Levels of a potential that changes its power, bounded by its classical partition function

In the continuum in three dimensions, H = −∇² + V(r) (ħ = 1, mass ½), with V(r) = 0.5√(1 + r⁴). Bound the lowest level E for ℓ = 0, 1, 2, 5, 6, 9 and 10, from integrals of the Boltzmann factor e^(−tV). Errors, in brackets, are relative to the kinetic energy.

Bounds are rounded outwards (lower ones down, upper ones up). Errors come from the printed numbers, unless stated otherwise.

Dividing out r^ℓ makes each of these levels a ground state in D = 3 + 2ℓ dimensions. There the classical partition function is Z = cJ/t^(D/2), with J = ∫r^(D−1) e^(−tV) dr and c = 2^(1−D)/Γ(D/2). Golden–Thompson gives e^(−tE) ≤ Z for every t (Symanzik's bound). One can instead bound the kinetic energy by the density's entropy (log-Sobolev), and then use Gibbs' variational principle. That raises the bound to E ≥ (D ln(e/2) − ln Z)/t, which is exact for an oscillator. For comparison, Hardy's inequality gives E ≥ min[V + 0.25(D − 2)²/r²]. From above, ψ = e^(−tV/2) has the energy ⟨V⟩ + 0.25t²⟨V′²⟩, where V′ = r³/√(1 + r⁴). Integrals are enclosed in interval arithmetic, and errors are measured from the middle of a validated node count's interval.

For ℓ = 0, D = 3, c = 1/(2√π) and 2.28628 < E < 2.28629, with a kinetic energy near 1.01.
- Hardy's inequality gives the minimum of V + 0.25/r², at r ≈ 0.93, so E ≥ 0.95 (132%).
- Symanzik, at t = 2.1: J ≈ 0.2712 and ln Z ≈ −3.683, so E ≥ 1.75 (53%).
- Log-Sobolev, at t = 1.48: J ≈ 0.545563, so tE is at least about 0.92056 + 2.45951, and E ≥ 2.2838 (0.25%). Numerically, Gibbs' step causes 80% of the unrounded error.
- The trial state, at t = 1.45: ⟨V⟩ ≈ 1.2913 and ⟨V′²⟩ ≈ 1.91429, so E ≤ 2.298 (1.2%).

The log-Sobolev bound in the other sectors:
ℓ | c | t | J | ln Z | lower
1 | 1/(12√π) | 1.45 | 1.28834 | −3.73283 | 3.6324 (0.062%)
2 | 1/(120√π) | 1.43 | 4.891150 | −5.024290 | 5.01556 (0.016%)
5 | 1/(665280√π) | 1.419 | 1280.4664 | −9.1000391 | 9.224190 (0.00074%)
6 | 1/(17297280√π) | 1.418 | 11874.132 | −10.4756629 | 10.633607 (0.00035%)
9 | 1/(670442572800√π) | 1.416 | 2.07271463×10⁷ | −14.60889197 | 14.8677974 (0.000056%)
10 | 1/(28158588057600√π) | 1.4157 | 3.08914580×10⁸ | −15.99034034 | 16.2802537 (0.000034%)

The other two lower bounds, the trial state's upper bound, and the true level with its uncertified kinetic energy:
ℓ | Hardy | Symanzik | trial state | E between | ⟨T⟩
1 | 2.23 (81%) | 2.72 (53%) | 3.6383 (0.28%) | 3.63347 and 3.63348 | 1.73
2 | 3.60 (58%) | 3.72 (53%) | 5.0179 (0.080%) | 5.015948 and 5.015949 | 2.44
5 | 7.81 (31%) | 6.80 (53%) | 9.22438 (0.0034%) | 9.2242237 and 9.2242238 | 4.58
6 | 9.21 (27%) | 7.83 (53%) | 10.633703 (0.0015%) | 10.6336254 and 10.6336255 | 5.29
9 | 13.45 (19%) | 10.94 (53%) | 14.867818 (0.00022%) | 14.86780153 and 14.86780155 | 7.42
10 | 14.86 (17%) | 11.98 (53%) | 16.280268 (0.00014%) | 16.28025647 and 16.28025648 | 8.12

Hardy beats Symanzik for ℓ = 5, 6, 9 and 10, but never beats log-Sobolev here.